Consistent marginals for the spin-3/2 Heisenberg chain with three-site exchange

Each site n ∈ ℤ has a spin Sₙ of length 3/2 (ħ = 1), and

H = Σₙ [Sₙ·Sₙ₊₁ + 0.1 {Sₙ·Sₙ₊₁, Sₙ₊₁·Sₙ₊₂}],

where braces are an anticommutator. Bound the ground-state energy per site, e, by requiring a cluster's density matrix to look translation invariant.

Gaps and percentages come from the printed, rounded numbers, unless stated otherwise.

On S₁…S₅, sharing each term equally among its copies gives

K = (1/4) (S₁·S₂ + S₂·S₃ + S₃·S₄ + S₄·S₅) + (1/30) ({S₁·S₂, S₂·S₃} + {S₂·S₃, S₃·S₄} + {S₃·S₄, S₄·S₅}),

whose translates add up to H. The lowest sectors of K begin at −1.961 for total spin ½ (20 multiplets), −2.130 for 3/2 (34) and −1.926 for 5/2 (36). So e ≥ −2.130 (bounds are verified and rounded outwards). Averaged over translations, the true state has the same reduced density matrix (marginal) on S₁…S₄ and S₂…S₅, and minimizing ⟨K⟩ under that condition raises the bound to −1.986. To see what matters, each row below requires one more operator to have the same mean on all its copies in the cluster. Each was picked for its gain and simplicity, from up to 13 tried at that step.

operator | copies' means in the previous optimal density matrix | e ≥ | part of the full gain so far | lost if only this row is dropped (from unrounded values)
Sₙ·Sₙ₊₁ | −2.49, −0.83, −0.83, −2.49 | −2.001 | 90% | 7%
(Sₙ·Sₙ₊₂)² | 5.09, 4.55, 5.09 | −1.992 | 96% | 2%
(Sₙ·Sₙ₊₂)³ | −11.87, −12.52, −11.87 | −1.991 | 97% | 2%
(Sₙ·Sₙ₊₁)² | 8.64, 8.47, 8.47, 8.64 | −1.989 | 98% | 1%

The multipliers of these conditions add terms that cancel between translates. Rounded, they give the certificate

K′ = 0.169 S₁·S₂ + 0.331 S₂·S₃ + 0.331 S₃·S₄ + 0.169 S₄·S₅ + 0.033 {S₁·S₂, S₂·S₃} + 0.034 {S₂·S₃, S₃·S₄} + 0.033 {S₃·S₄, S₄·S₅} + 0.006 (S₁·S₃)² − 0.012 (S₂·S₄)² + 0.006 (S₃·S₅)² + 0.003 (S₁·S₃)³ − 0.006 (S₂·S₄)³ + 0.003 (S₃·S₅)³ + 0.012 (S₁·S₂)² − 0.012 (S₂·S₃)² − 0.012 (S₃·S₄)² + 0.012 (S₄·S₅)².

The lowest sectors of K′ begin at −1.870 for total spin ½, −1.9883 for 3/2 and −1.886 for 5/2. So e ≥ −1.989. The full −1.986 uses all the conditions, in a separate certificate.

Matrix-product states of bond dimension χ give e ≤ −1.709 (χ = 2), −1.957 (χ = 4), −1.962 (χ = 8) and −1.966 (χ = 16 to 32). The best product state found has −1.281, so the correlation energy is about 0.685. The table's three lower bounds impose no condition, equal means for the terms of H, and equal marginals. The gap from the third to −1.966 is given relative to the correlation energy.

cluster | states | no condition | terms of H | marginals | gap | time
S₁S₂S₃ | 64 | −2.082 | −2.082 | −2.082 | 17% | 0.09 s
S₁…S₄ | 256 | −2.901 | −2.082 | −2.082 | 17% | 0.2 s
S₁…S₅ | 1024 | −2.130 | −1.999 | −1.986 | 2.9% | 0.4 s
S₁…S₆ | 4096 | −2.498 | −1.987 | −1.979 | 1.9% | 6 s

Hence −1.979 ≤ e ≤ −1.966. The lower bound comes from the marginals on S₁…S₆, by a separate certificate that is not printed. On S₁…S₆, operators outside H close 38% of the gap left at −1.987.

uncertified mean | optimum on 5 spins | on 6 | trial state
Sₙ·Sₙ₊₁ | −1.181 | −1.214 | −1.293
{Sₙ·Sₙ₊₁, Sₙ₊₁·Sₙ₊₂} | −8.048 | −7.648 | −6.733
(Sₙ·Sₙ₊₂)² | 5.324 | 5.305 | 5.220
(Sₙ·Sₙ₊₂)³ | −12.000 | −11.528 | −10.258
(Sₙ·Sₙ₊₁)² | 8.553 | 8.591 | 8.686

The optimum has entropy 2.99 bits on S₁…S₅ but 3.34 on S₁…S₄, a drop that no translation-invariant state can have. On S₁…S₆ the drop is 0.62 bits.

With coefficient g on O = {Sₙ·Sₙ₊₁, Sₙ₊₁·Sₙ₊₂}, equal marginals within S₁…S₅ and freshly optimized trial states with χ ≤ 16 give:

g | e ≥ | e ≤ | product state | gap | ⟨O⟩ at the optimum | in the trial state
0.05 | −2.144 | −2.104 | −1.744 | 11% | 14.260 | 13.801
0.1 | −1.986 | −1.966 | −1.281 | 2.9% | −8.048 | −6.722
0.15 | −2.500 | −2.419 | −1.519 | 9.0% | −11.387 | −10.392
0.2 | −3.089 | −2.965 | −2.025 | 13% | −12.084 | −11.265
0.3 | −4.323 | −4.123 | −3.038 | 18% | −12.490 | −11.776